A lower bound worked in full for HNSi, (4e, 4o)

The model geometry is linear, with these bond lengths in Å: Si–N 1.56; N–H 1.01. H is the Coulomb Hamiltonian of 4 electrons in the 4 natural orbitals of a ¹A₁ CASSCF/cc-pVDZ solution, with 9 inner orbitals (7 a₁, 1 b₁, 1 b₂) kept full.

Orbitals (C2v labels; main atomic weights):
1 (b₁), 2 (b₂): π(Si–N); N 2p 72%, Si 3p 27%
3 (b₁), 4 (b₂): π*(Si–N); Si 3p 64%, N 2p 27%

With E_pq = Σ_σ a†_pσ a_qσ, and leaving out the constant energy of the nuclei and inner orbitals, H = Σ h_pq E_pq + ½ Σ (pq|rs)(E_pq E_rs − δ_qr E_ps). The integrals below, rounded to whole millihartrees (mEh), define this finite model, whose lower bounds say nothing about the continuum. Those not related to them by permutation symmetry are zero.
h₁₁ = −1796, h₂₂ = −1796, h₃₃ = −1293, h₄₄ = −1293, h₁₃ = 368, h₂₄ = −368
(11|11) = 502, (22|22) = 502, (33|33) = 445, (44|44) = 445, (11|22) = 458, (11|33) = 452, (11|44) = 418, (22|33) = 418, (22|44) = 452, (33|44) = 408
(12|12) = 22, (13|13) = 136, (14|14) = 13, (23|23) = 13, (24|24) = 136, (34|34) = 19
(11|13) = −133, (11|24) = 118, (12|14) = 7, (12|23) = −7, (12|34) = −17, (13|22) = −118, (13|24) = −110, (13|33) = −98, (13|44) = −90, (14|23) = −13, (14|34) = −4, (22|24) = 133, (23|34) = 4, (24|33) = 90, (24|44) = 98

Enclose its lowest singlet energy E by a trial state and a certificate short enough to check.

Energy bounds are rounded outwards (lower ones down, upper ones up), and floors on eigenvalues and the certificate's constant are rounded down. Gaps come from the printed energies.

The determinant Φ with occupations |2200⟩ has E₀ = 2h₁₁ + 2h₂₂ + (11|11) + (22|22) + 4(11|22) − 2(12|12) = −4392. These orthogonal functions have its spin:
E₃₁E₄₂Φ, with squared norm 4 and coupling to Φ 4(13|24) − 2(14|23) = −414
E₃₁²Φ/2, with coupling to Φ (13|13) = 136, lies −2h₁₁ + 2h₃₃ − (11|11) + (33|33) − 4(11|22) + 4(22|33) + 2(12|12) − 2(23|23) = 807 above it
E₄₂²Φ/2, with coupling to Φ (24|24) = 136
E₃₁²E₄₂²Φ/4, with coupling to Φ 0
On Φ and these, H − E₀ has the lower triangle [0; −414, 4234; 136, −406, 807; 136, −406, 0, 807; 0, −414, 136, 136, 1704]. The coefficients 1, 0.07, −0.13, −0.13, 0.04 give E ≤ −4392 − 68.2992/1.055 ≤ −4456.73. Full CI, which is numerically exact, gives E ≤ −4458.876, so the correlation energy E₀ − E is 66.876 mEh.

On 4 electrons, H is a sum over pairs of K = (h + h′)/3 + v, where h and h′ act on the pair's two electrons and v is their repulsion. A singlet has on average 3 singlet and 3 triplet pairs. Each costs at least K's lowest eigenvalue for its spin (the D condition). The normalized pair 11 has 2×(−1796)/3 + 502 = −695.3, and 12 has (−1796 − 1796)/3 + 458 ± 22. Here are K's blocks, as rounded lower triangles, each with a floor on its eigenvalues that was proved by exact elimination.
Singlet 11, 13, 22, 24, 33, 44: [−695.3; −14.6, −441.7; 22.0, −9.9, −695.3; 9.9, −30.0, 14.6, −441.7; 136.0, 34.9, 13.0, 5.7, −417.0; 13.0, −5.7, 136.0, −34.9, 19.0, −417.0] ≥ −764.8
Singlet 12, 14, 23, 34: [−717.3; 2.3, −598.7; −2.3, −127.0, −598.7; −123.0, 28.7, −28.7, −435.0] ≥ −764.5
Triplet 12, 14, 23, 34: [−761.3; −11.7, −624.7; −11.7, 93.0, −624.7; −97.0, 36.7, 36.7, −473.0] ≥ −791.0
Triplet 13, 24: [−713.7; −4.0, −713.7] ≥ −717.7
So E ≥ −3×764.8 − 3×791.0 = −4667.4, a gap of 312% of the correlation energy.

Holes give the Q condition. The full shell has the Fock elements F₁₁ = −1796 + 502 + 2×458 − 22 + 2×452 − 136 + 2×418 − 13 = 1191, F₂₂ = −1796 + 502 + 2×458 − 22 + 2×418 − 13 + 2×452 − 136 = 1191, F₃₃ = −1293 + 445 + 2×452 − 136 + 2×418 − 13 + 2×408 − 19 = 1540, F₄₄ = −1293 + 445 + 2×418 − 13 + 2×452 − 136 + 2×408 − 19 = 1540, F₁₃ = −268 and F₂₄ = 268, and the energy tr(h + F) = −716. Its 4 holes have −F for h and the same repulsion, and form 3 singlet and 3 triplet pairs.
Singlet 11, 13, 22, 24, 33, 44: [−292.0; −61.8, −322.3; 22.0, −9.9, −292.0; 9.9, −30.0, 61.8, −322.3; 136.0, −12.3, 13.0, 5.7, −581.7; 13.0, −5.7, 136.0, 12.3, 19.0, −581.7] ≥ −646.8
Singlet 12, 14, 23, 34: [−314.0; 35.7, −479.3; −35.7, −127.0, −479.3; −123.0, −4.7, 4.7, −599.7] ≥ −645.9
Triplet 12, 14, 23, 34: [−358.0; 21.7, −505.3; 21.7, 93.0, −505.3; −97.0, 3.3, 3.3, −637.7] ≥ −668.8
Triplet 13, 24: [−594.3; −4.0, −594.3] ≥ −598.4
So E ≥ −716 − 3×646.8 − 3×668.8 = −4662.8, a gap of 305%.

Subtracting squares first does better. Let γ_pq = ⟨E_pq⟩ and Γ_pq,rs = Σ_στ ⟨a†_pσ a†_qτ a_sτ a_rσ⟩ = Γ_qp,sr = Γ_rs,pq in a real state, so that ⟨H⟩ = Σ h_pq γ_pq + ½ Σ (pr|qs) Γ_pq,rs. ‖B‖² is ⟨B†B⟩ summed over any spin components, and P†_pq = a†_p↑a†_q↓ + a†_q↑a†_p↓ (one term if p = q).
s₁ = ‖E₂₄ − 0.52E₁₃ + 0.23E₄₂ − 0.23E₃₁‖² = 0.0529γ₁₁ + 0.0529γ₂₂ + 0.2704γ₃₃ + γ₄₄ + 0.3233Γ₁₃,₃₁ + 1.0529Γ₂₄,₄₂ + 0.2392Γ₁₁,₃₃ − 0.6992Γ₁₂,₃₄ − 1.1458Γ₁₄,₃₂ + 0.46Γ₂₂,₄₄
s₂ = ‖E₁₄ + 0.49E₄₃ − 0.39E₂₁ + 0.09E₂₃‖² = 0.1521γ₁₁ + 0.2482γ₃₃ + γ₄₄ − 0.0702γ₁₃ + 0.1521Γ₁₂,₂₁ + Γ₁₄,₄₁ + 0.0081Γ₂₃,₃₂ + 0.2401Γ₃₄,₄₃ − 0.78Γ₁₁,₂₄ − 0.0702Γ₁₂,₂₃ + 0.18Γ₁₃,₄₂ + 0.98Γ₁₃,₄₄ − 0.3822Γ₁₄,₂₃ + 0.0882Γ₂₃,₃₄
s₃ = ‖E₁₃ + 0.27E₄₄ + 0.16E₃₁ − 0.14E₄₂‖² = 0.0256γ₁₁ + 0.0196γ₂₂ + γ₃₃ + 0.0729γ₄₄ − 0.0756γ₂₄ + 1.0256Γ₁₃,₃₁ + 0.0196Γ₂₄,₄₂ + 0.0729Γ₄₄,₄₄ + 0.32Γ₁₁,₃₃ − 0.28Γ₁₂,₃₄ − 0.0448Γ₁₄,₃₂ + 0.6264Γ₁₄,₃₄ − 0.0756Γ₂₄,₄₄
s₄ = ‖P†₁₁ + 0.2P†₂₂ + 0.17P†₃₃ + 0.06P†₄₄‖² = 1.0725 − γ₁₁ − 0.04γ₂₂ − 0.0289γ₃₃ − 0.0036γ₄₄ + 0.5Γ₁₁,₁₁ + 0.02Γ₂₂,₂₂ + 0.01445Γ₃₃,₃₃ + 0.0018Γ₄₄,₄₄ + 0.2Γ₁₁,₂₂ + 0.17Γ₁₁,₃₃ + 0.06Γ₁₁,₄₄ + 0.034Γ₂₂,₃₃ + 0.012Γ₂₂,₄₄ + 0.0102Γ₃₃,₄₄
s₅ = ‖P†₁₂ + 0.38P†₂₃ + 0.34P†₁₄ − 0.15P†₃₄‖² = 2.565 − 1.1156γ₁₁ − 1.1444γ₂₂ − 0.1669γ₃₃ − 0.1381γ₄₄ − 0.658γ₁₃ − 0.566γ₂₄ + Γ₁₂,₁₂ + Γ₁₂,₂₁ + 0.1156Γ₁₄,₁₄ + 0.1156Γ₁₄,₄₁ + 0.1444Γ₂₃,₂₃ + 0.1444Γ₂₃,₃₂ + 0.0225Γ₃₄,₃₄ + 0.0225Γ₃₄,₄₃ + 0.68Γ₁₂,₁₄ + 0.76Γ₁₂,₂₃ + 0.76Γ₁₂,₃₂ − 0.3Γ₁₂,₃₄ + 0.68Γ₁₂,₄₁ − 0.3Γ₁₂,₄₃ + 0.2584Γ₁₄,₂₃ + 0.2584Γ₁₄,₃₂ − 0.102Γ₁₄,₃₄ − 0.102Γ₁₄,₄₃ − 0.114Γ₂₃,₃₄ − 0.114Γ₂₃,₄₃
s₆ = ‖P†₂₂ + 0.23P†₂₄ + 0.11P†₄₄ − 0.1P†₁₃‖² = 1.1379 − 0.01γ₁₁ − 1.0529γ₂₂ − 0.01γ₃₃ − 0.065γ₄₄ − 0.5106γ₂₄ + 0.01Γ₁₃,₁₃ + 0.01Γ₁₃,₃₁ + 0.5Γ₂₂,₂₂ + 0.0529Γ₂₄,₂₄ + 0.0529Γ₂₄,₄₂ + 0.00605Γ₄₄,₄₄ − 0.2Γ₁₃,₂₂ − 0.046Γ₁₃,₂₄ − 0.046Γ₁₃,₄₂ − 0.022Γ₁₃,₄₄ + 0.46Γ₂₂,₂₄ + 0.11Γ₂₂,₄₄ + 0.0506Γ₂₄,₄₄
s₇ = ‖E₂₃ + 0.63E₄₃ − 0.6E₁₄ − 0.52E₂₁‖² = 0.2704γ₁₁ + 1.3969γ₃₃ + 0.36γ₄₄ − 1.04γ₁₃ + 0.2704Γ₁₂,₂₁ + 0.36Γ₁₄,₄₁ + Γ₂₃,₃₂ + 0.3969Γ₃₄,₄₃ + 0.624Γ₁₁,₂₄ − 1.04Γ₁₂,₂₃ − 1.2Γ₁₃,₄₂ − 0.756Γ₁₃,₄₄ − 0.6552Γ₁₄,₂₃ + 1.26Γ₂₃,₃₄
s₈ = ‖P†₁₄ − 0.4P†₁₂ + 0.2P†₂₃ + 0.12P†₃₄‖² = 2.4288 − 1.16γ₁₁ − 0.2γ₂₂ − 0.0544γ₃₃ − 1.0144γ₄₄ − 0.08γ₁₃ + 0.752γ₂₄ + 0.16Γ₁₂,₁₂ + 0.16Γ₁₂,₂₁ + Γ₁₄,₁₄ + Γ₁₄,₄₁ + 0.04Γ₂₃,₂₃ + 0.04Γ₂₃,₃₂ + 0.0144Γ₃₄,₃₄ + 0.0144Γ₃₄,₄₃ − 0.8Γ₁₂,₁₄ − 0.16Γ₁₂,₂₃ − 0.16Γ₁₂,₃₂ − 0.096Γ₁₂,₃₄ − 0.8Γ₁₂,₄₁ − 0.096Γ₁₂,₄₃ + 0.4Γ₁₄,₂₃ + 0.4Γ₁₄,₃₂ + 0.24Γ₁₄,₃₄ + 0.24Γ₁₄,₄₃ + 0.048Γ₂₃,₃₄ + 0.048Γ₂₃,₄₃
s₉ = ‖P†₂₂ − 0.21P†₁₁ + 0.15P†₄₄‖² = 1.0666 − 0.0441γ₁₁ − γ₂₂ − 0.0225γ₄₄ + 0.02205Γ₁₁,₁₁ + 0.5Γ₂₂,₂₂ + 0.01125Γ₄₄,₄₄ − 0.21Γ₁₁,₂₂ − 0.0315Γ₁₁,₄₄ + 0.15Γ₂₂,₄₄

In ⟨H⟩ − 221.7s₁ − 22s₂ − 139.1s₃ − 142s₄ − 49s₅ − 99s₆ − 48s₇ − 24s₈ − 37s₉, these coefficients change:
constant: −1.0725×142 − 2.565×49 − 1.1379×99 − 2.4288×24 − 1.0666×37 ≥ −488.39
γ₁₁: −1796 − 0.0529×221.7 − 0.1521×22 − 0.0256×139.1 + 142 + 1.1156×49 + 0.01×99 − 0.2704×48 + 1.16×24 + 0.0441×37 ≈ −1600.49
γ₂₂: −1796 − 0.0529×221.7 − 0.0196×139.1 + 0.04×142 + 1.1444×49 + 1.0529×99 + 0.2×24 + 37 ≈ −1602.66
γ₃₃: −1293 − 0.2704×221.7 − 0.2482×22 − 139.1 + 0.0289×142 + 0.1669×49 + 0.01×99 − 1.3969×48 + 0.0544×24 ≈ −1549.98
γ₄₄: −1293 − 221.7 − 22 − 0.0729×139.1 + 0.0036×142 + 0.1381×49 + 0.065×99 − 0.36×48 + 1.0144×24 + 0.0225×37 ≈ −1525.23
γ₁₃: 736 + 0.0702×22 + 0.658×49 + 1.04×48 + 0.08×24 ≈ 821.63
γ₂₄: −736 + 0.0756×139.1 + 0.566×49 + 0.5106×99 − 0.752×24 ≈ −665.25
Γ₁₁,₁₁: 251 − 0.5×142 − 0.02205×37 ≈ 179.18
Γ₁₂,₁₂: 458 − 49 − 0.16×24 = 405.16
Γ₁₂,₂₁: 22 − 0.1521×22 − 49 − 0.2704×48 − 0.16×24 ≈ −47.17
Γ₁₃,₁₃: 452 − 0.01×99 = 451.01
Γ₁₃,₃₁: 136 − 0.3233×221.7 − 1.0256×139.1 − 0.01×99 ≈ −79.33
Γ₁₄,₁₄: 418 − 0.1156×49 − 24 ≈ 388.34
Γ₁₄,₄₁: 13 − 22 − 0.1156×49 − 0.36×48 − 24 ≈ −55.94
Γ₂₂,₂₂: 251 − 0.02×142 − 0.5×99 − 0.5×37 = 180.16
Γ₂₃,₂₃: 418 − 0.1444×49 − 0.04×24 ≈ 409.96
Γ₂₃,₃₂: 13 − 0.0081×22 − 0.1444×49 − 48 − 0.04×24 ≈ −43.21
Γ₂₄,₂₄: 452 − 0.0529×99 ≈ 446.76
Γ₂₄,₄₂: 136 − 1.0529×221.7 − 0.0196×139.1 − 0.0529×99 ≈ −105.39
Γ₃₃,₃₃: 222.5 − 0.01445×142 ≈ 220.45
Γ₃₄,₃₄: 408 − 0.0225×49 − 0.0144×24 ≈ 406.55
Γ₃₄,₄₃: 19 − 0.2401×22 − 0.0225×49 − 0.3969×48 − 0.0144×24 ≈ −6.78
Γ₄₄,₄₄: 222.5 − 0.0729×139.1 − 0.0018×142 − 0.00605×99 − 0.01125×37 ≈ 211.09
Γ₁₁,₂₂: 22 − 0.2×142 + 0.21×37 = 1.37
Γ₁₁,₂₄: 14 + 0.78×22 − 0.624×48 ≈ 1.21
Γ₁₁,₃₃: 136 − 0.2392×221.7 − 0.32×139.1 − 0.17×142 ≈ 14.32
Γ₁₁,₄₄: 13 − 0.06×142 + 0.0315×37 ≈ 5.65
Γ₁₂,₁₄: 236 − 0.68×49 + 0.8×24 = 221.88
Γ₁₂,₂₃: −14 + 0.0702×22 − 0.76×49 + 1.04×48 + 0.16×24 ≈ 4.06
Γ₁₂,₃₂: −236 − 0.76×49 + 0.16×24 = −269.4
Γ₁₂,₃₄: −220 + 0.6992×221.7 + 0.28×139.1 + 0.3×49 + 0.096×24 ≈ −9.04
Γ₁₂,₄₁: 14 − 0.68×49 + 0.8×24 = −0.12
Γ₁₂,₄₃: −26 + 0.3×49 + 0.096×24 ≈ −9
Γ₁₃,₂₂: −14 + 0.2×99 = 5.8
Γ₁₃,₂₄: −34 + 0.046×99 ≈ −29.45
Γ₁₃,₄₂: −26 − 0.18×22 + 0.046×99 + 1.2×48 ≈ 32.19
Γ₁₃,₄₄: −8 − 0.98×22 + 0.022×99 + 0.756×48 ≈ 8.91
Γ₁₄,₂₃: −34 + 0.3822×22 − 0.2584×49 + 0.6552×48 − 0.4×24 ≈ −16.4
Γ₁₄,₃₂: −220 + 1.1458×221.7 + 0.0448×139.1 − 0.2584×49 − 0.4×24 ≈ 17.99
Γ₁₄,₃₄: −180 − 0.6264×139.1 + 0.102×49 − 0.24×24 ≈ −267.89
Γ₁₄,₄₃: −8 + 0.102×49 − 0.24×24 ≈ −8.76
Γ₂₂,₂₄: 266 − 0.46×99 = 220.46
Γ₂₂,₃₃: 13 − 0.034×142 ≈ 8.17
Γ₂₂,₄₄: 136 − 0.46×221.7 − 0.012×142 − 0.11×99 − 0.15×37 ≈ 15.87
Γ₂₃,₃₄: 8 − 0.0882×22 + 0.114×49 − 1.26×48 − 0.048×24 ≈ −49.99
Γ₂₃,₄₃: 180 + 0.114×49 − 0.048×24 ≈ 184.43
Γ₂₄,₄₄: 196 + 0.0756×139.1 − 0.0506×99 ≈ 201.51
Γ₃₃,₄₄: 19 − 0.0102×142 ≈ 17.55
Sharing each, unrounded, among its equal moments gives new integrals, and a new K.
Singlet 11, 13, 22, 24, 33, 44: [−708.62; 5.57, −678.47; 1.37, 4.10, −708.12; 0.85, 1.37, −0.91, −701.26; 14.32, 55.07, 8.17, 5.66, −592.42; 5.65, 6.30, 15.87, −14.31, 17.55, −594.64] ≥ −710.73
Singlet 12, 14, 23, 34: [−709.72; 0.01, −709.51; 4.27, 0.80, −684.13; −9.02, −1.39, −43.65, −625.30] ≥ −710.72
Triplet 12, 14, 23, 34: [−615.39; 0.13, −597.63; −0.21, −17.20, −597.70; −0.02, 7.37, −6.34, −611.74] ≥ −615.41
Triplet 13, 24: [−519.82; −30.82, −490.48] ≥ −539.29
So E ≥ −488.39 − 3×710.73 − 3×615.41 = −4466.81, a gap of 12%, and with the short trial state −4466.81 ≤ E ≤ −4456.73.

What each square buys, with the weights optimized afresh each time:
square | E ≥ with those up to it | E ≥ with all but it
s₁ | −4552.4 | −4634.2
s₂ | −4545.5 | −4474.2
s₃ | −4542.0 | −4498.8
s₄ | −4538.2 | −4516.2
s₅ | −4525.7 | −4525.4
s₆ | −4502.1 | −4500.1
s₇ | −4484.4 | −4498.8
s₈ | −4474.2 | −4484.4
s₉ | −4466.6 | −4474.2

A semidefinite program over all squares of aa, a†a† and a†a (DQG) certifies −4460.97 (a gap of 3.1%, in 0.02 s). Adding T1 and T2′, the sums of two squares of cubic operators whose three-electron terms cancel, gives −4459.506 (a gap of 0.94%, in 0.06 s).